Building Bazley's bound for ¹A₁′, ³A₂″ and ³E′ in two electrons on six charges 3/2 (centred trigonal bipyramid, R = 1.5 bohr)

Two electrons move in the continuum around fixed point charges: X(2) and X(3) are the poles of a trigonal bipyramid and X(4), X(5) and X(6) its equator, all at a distance R from X(1) at its centre, where R = 1.5. In atomic units Ĥ = h₁ + h₂ + 1/r₁₂, with h = −∇²/2 − (3/2)/r_X(1) − (3/2)/r_X(2) − (3/2)/r_X(3) − (3/2)/r_X(4) − (3/2)/r_X(5) − (3/2)/r_X(6). Energies omit the Coulomb energy among the centres, 5·(9/4)/1.5 + 6·(9/4)/2.1213 + 3·(9/4)/2.5981 + (9/4)/3 ≈ 17.212. The point group is D3h, with X(1) at (0, 0, 0), X(2) at (0, 0, 1.50) and X(4) at (1.50, 0, 0) and the others placed by symmetry. In each of the sectors ¹A₁′ (totally symmetric), ³A₂″ (transforming like z) and ³E′ (transforming like x), the levels are E₀ ≤ E₁ ≤ …, with each multiplet counted once. Which configurations carry the lower bound on E₀?

Bounds are rounded outwards (lower ones down, upper ones up). Gaps and percentages come from the printed numbers.

The states of h below −2.09 are counted by the eigenvalues above 1 of its Birman–Schwinger kernel. Expanding that in 1224 Sturmians, with a bound on the rest, shows that eigenvalue number 23 is at most 0.979, so there are only 22: 6×a₁′ + 3×a₂″ + 4×e′ + 2×e″ + a₂′. Gaussian orbitals |i⟩ approximate those, and e′ + e″ + a₂″ more, marked °, allow for correlation. Bounds on their residuals prove h ≥ Σ eᵢ|i⟩⟨i| − 2.09(1 − P), where P projects on all 27. These are the main ones used below, with their radius about the centre of charge, their mean inverse distance from each kind of centre (which shows where they sit) and their e:

orbital | √⟨r²⟩ | ⟨1/r_X(1)⟩ | ⟨1/r_X(2)⟩ | ⟨1/r_X(4)⟩ | e
1a₁′ | 0.991 | 1.61 | 0.68 | 0.67 | −6.097
1a₂″ | 1.51 | 0.78 | 1.00 | 0.52 | −4.794
1e′ | 1.52 | 0.78 | 0.52 | 0.83 | −4.676
2a₁′ | 1.70 | 0.73 | 1.04 | 0.54 | −4.136
3a₁′ | 1.7 | 1.08 | 0.51 | 0.76 | −4.001
2e′ | 1.8 | 0.66 | 0.49 | 0.63 | −3.340
1e″ | 1.9 | 0.60 | 0.56 | 0.51 | −3.167
2a₂″ | 2.1 | 0.66 | 0.70 | 0.47 | −2.753
3a₂″ | 2.5 | 0.48 | 0.53 | 0.43 | −2.615
3e′ | 2.6 | 0.56 | 0.40 | 0.47 | −2.610
5e′° | 2.2 | 0.70 | 0.45 | 0.72 | −1.923

Without repulsion a configuration has its bare energy, the sum of its e. A state with an electron outside P is only known to lie above −6.097 − 2.09 = −8.187, a ceiling on every bound from these orbitals. Bazley's projection restores part of the repulsion: by Cauchy–Schwarz, 1/r₁₂ is at least the operator that is (Q r₁₂ Q)⁻¹ on a set Q of configurations and 0 elsewhere, so that replacement lowers every level. A bound is set either by an eigenvalue of the matrix inside Q or by something left outside. Q starts from the lowest configuration. Each later step adds the lowest one outside if that holds the bound down, and otherwise the one that gains most at that step. The first few give a certificate: with their bare energies D on a diagonal and a rounded matrix M ≥ Q r₁₂ Q, completing squares in D + M⁻¹ − x leaves as many negative ones as there are eigenvalues below x. That is done with the exact M⁻¹ and shown rounded, without terms under 0.0005, and rounding M and x can leave it a little below the table's row for the same configurations. The conclusions use each table's last row, and not these short certificates.

¹A₁′ has 6·7/2 (a₁′⊗a₁′) + 4·5/2 (a₂″⊗a₂″) + 5·6/2 (e′⊗e′) + 3·4/2 (e″⊗e″) + 1·2/2 (a₂′⊗a₂′) = 53 configurations. From above, 128 correlated Gaussians give −11.2542, which leaves 0.9398 to recover from bare (1a₁′)².

added to Q | its bare energy | bound set by | E₀ ≥ | recovered
(1a₁′)² | −6.097 − 6.097 = −12.194 | Q's matrix | −11.410 | 83.4%
1a₁′ 3a₁′ | −6.097 − 4.001 = −10.098 | Q's matrix | −11.369 | 87.8%
(1a₂″)² | −4.794 − 4.794 = −9.588 | Q's matrix | −11.360 | 88.7%
(1e′)² | −4.676 − 4.676 = −9.352 | Q's matrix | −11.350 | 89.8%
1a₁′ 2a₁′ | −6.097 − 4.136 = −10.233 | Q's matrix | −11.343 | 90.6%
(3a₁′)² | −4.001 − 4.001 = −8.002 | Q's matrix | −11.338 | 91.1%
1e′ 3e′ | −4.676 − 2.610 = −7.286 | Q's matrix | −11.334 | 91.5%
all 53 |  | Q's matrix | −11.310 | 94.1%

For the first three, with x = −11.361:

rows of M | rows of M⁻¹, to four decimals | diagonal of D + M⁻¹ − x
1.275  −0.399  −0.202 | 0.8568  0.1907  0.0806 | 0.0238
−0.399  1.750  0.101 | 0.1907  0.6156  −0.0124 | 1.8786
−0.202  0.101  1.908 | 0.0806  −0.0124  0.5333 | 2.3063

The quadratic form is about 2.306(v₃ + 0.035v₁ − 0.005v₂)² + 1.879(v₂ + 0.102v₁)² + 0.0015v₁². Outside Q nothing is below 1a₁′ 2a₁′ at −10.233, so E₀ ≥ −11.361, against the table's −11.360.

³A₂″ has 6·4 (a₁′⊗a₂″) + 5·3 (e′⊗e″) = 39 configurations. From above, 128 correlated Gaussians give −10.3013, which leaves 0.5897 to recover from bare 1a₁′ 1a₂″.

added to Q | its bare energy | bound set by | E₀ ≥ | recovered
1a₁′ 1a₂″ | −6.097 − 4.794 = −10.891 | Q's matrix | −10.361 | 89.9%
1a₂″ 2a₁′ | −4.794 − 4.136 = −8.930 | Q's matrix | −10.348 | 92.1%
1a₂″ 3a₁′ | −4.794 − 4.001 = −8.795 | Q's matrix | −10.340 | 93.4%
1a₁′ 2a₂″ | −6.097 − 2.753 = −8.850 | Q's matrix | −10.335 | 94.3%
2a₁′ 2a₂″ | −4.136 − 2.753 = −6.889 | Q's matrix | −10.331 | 95.0%
1e′ 1e″ | −4.676 − 3.167 = −7.843 | Q's matrix | −10.328 | 95.5%
1a₁′ 3a₂″ | −6.097 − 2.615 = −8.712 | Q's matrix | −10.325 | 96.0%
all 39 |  | Q's matrix | −10.317 | 97.3%

For the first three, with x = −10.34:

rows of M | rows of M⁻¹, to four decimals | diagonal of D + M⁻¹ − x
1.885  −0.385  −0.289 | 0.5576  0.0793  0.0712 | 0.0066
−0.385  2.637  0.080 | 0.0793  0.3909  −0.0038 | 1.8009
−0.289  0.080  2.175 | 0.0712  −0.0038  0.4694 | 2.0144

The quadratic form is about 2.014(v₃ + 0.035v₁ − 0.002v₂)² + 1.801(v₂ + 0.044v₁)² + 0.0006v₁². Outside Q nothing is below 1a₁′ 2a₂″ at −8.850, so E₀ ≥ −10.34.

³E′ has 6·5 (a₁′⊗e′) + 4·3 (a₂″⊗e″) + 5·4/2 (e′⊗e′) + 5·1 (e′⊗a₂′) + 3·2/2 (e″⊗e″) = 60 configurations. From above, 128 correlated Gaussians give −10.1759, which leaves 0.5971 to recover from bare 1a₁′ 1e′.

added to Q | its bare energy | bound set by | E₀ ≥ | recovered
1a₁′ 1e′ | −6.097 − 4.676 = −10.773 | Q's matrix | −10.238 | 89.6%
1e′ 3a₁′ | −4.676 − 4.001 = −8.677 | Q's matrix | −10.222 | 92.3%
1a₁′ 3e′ | −6.097 − 2.610 = −8.707 | Q's matrix | −10.214 | 93.6%
1e′ 2e′ | −4.676 − 3.340 = −8.016 | Q's matrix | −10.210 | 94.3%
3a₁′ 3e′ | −4.001 − 2.610 = −6.611 | Q's matrix | −10.207 | 94.8%
1a₂″ 1e″ | −4.794 − 3.167 = −7.961 | Q's matrix | −10.205 | 95.1%
1e′ 5e′° | −4.676 − 1.923 = −6.599 | Q's matrix | −10.204 | 95.3%
all 60 |  | Q's matrix | −10.198 | 96.3%

For the first three, with x = −10.215:

rows of M | rows of M⁻¹, to four decimals | diagonal of D + M⁻¹ − x
1.868  −0.406  −0.297 | 0.5655  0.0937  0.0615 | 0.0075
−0.406  2.385  0.099 | 0.0937  0.4355  −0.0059 | 1.9735
−0.297  0.099  2.578 | 0.0615  −0.0059  0.3952 | 1.9032

The quadratic form is about 1.973(v₂ + 0.047v₁ − 0.003v₃)² + 1.903(v₃ + 0.032v₁)² + 0.0010v₁². Outside Q nothing is below 1a₁′ 2e′ at −9.437, so E₀ ≥ −10.215, against the table's −10.214.

Taking out of the full Q every configuration with an orbital of one symmetry lowers the bounds by:

orbitals | ¹A₁′ | ³A₂″ | ³E′
a₁′ | 0.884 (to bare (1a₁′)²) | 0.574 (to bare 1a₁′ 1a₂″) | 0.575 (to bare 1a₁′ 1e′)
e′ | 0.026 | 0.006 | 0.575 (to bare 1a₁′ 1e′)
a₂″ | 0.017 | 0.574 (to bare 1a₁′ 1a₂″) | 0.003
e″ | 0.002 | 0.006 | 0.003
a₂′ | under 0.001 | unused | under 0.001

The full bounds took 10 s. In the vector that attains each (uncertified), the slack comes from the projected repulsion and from replacing h by e. Those two parts reach from the unrounded bound up to that vector's own true energy, and so need not add up to the gap to the Gaussians' upper bound. That gap is also given relative to the ionization energy (the ion's ground energy, from a separate trial function, less this level's upper bound: −6.095 + 11.254 = 5.159 for ¹A₁′, −6.095 + 10.301 = 4.206 for ³A₂″, −6.095 + 10.175 = 4.080 for ³E′).

sector | leading weights | true − projected repulsion | ⟨h₁ + h₂⟩ − bare | gap
¹A₁′ | (1a₁′)² 0.979, 1a₁′ 3a₁′ 0.012, 1a₁′ 2a₁′ 0.0026 | 0.9033 − 0.8368 = 0.0665 | 0.0046 | 0.0558 (1.1%)
³A₂″ | 1a₁′ 1a₂″ 0.993, 1a₂″ 2a₁′ 0.0027, 1a₂″ 3a₁′ 0.0015 | 0.5739 − 0.5603 = 0.0136 | 0.0040 | 0.0157 (0.37%)
³E′ | 1a₁′ 1e′ 0.994, 1e′ 3a₁′ 0.0028, 1a₁′ 3e′ 0.0012 | 0.5813 − 0.5636 = 0.0177 | 0.0069 | 0.0221 (0.54%)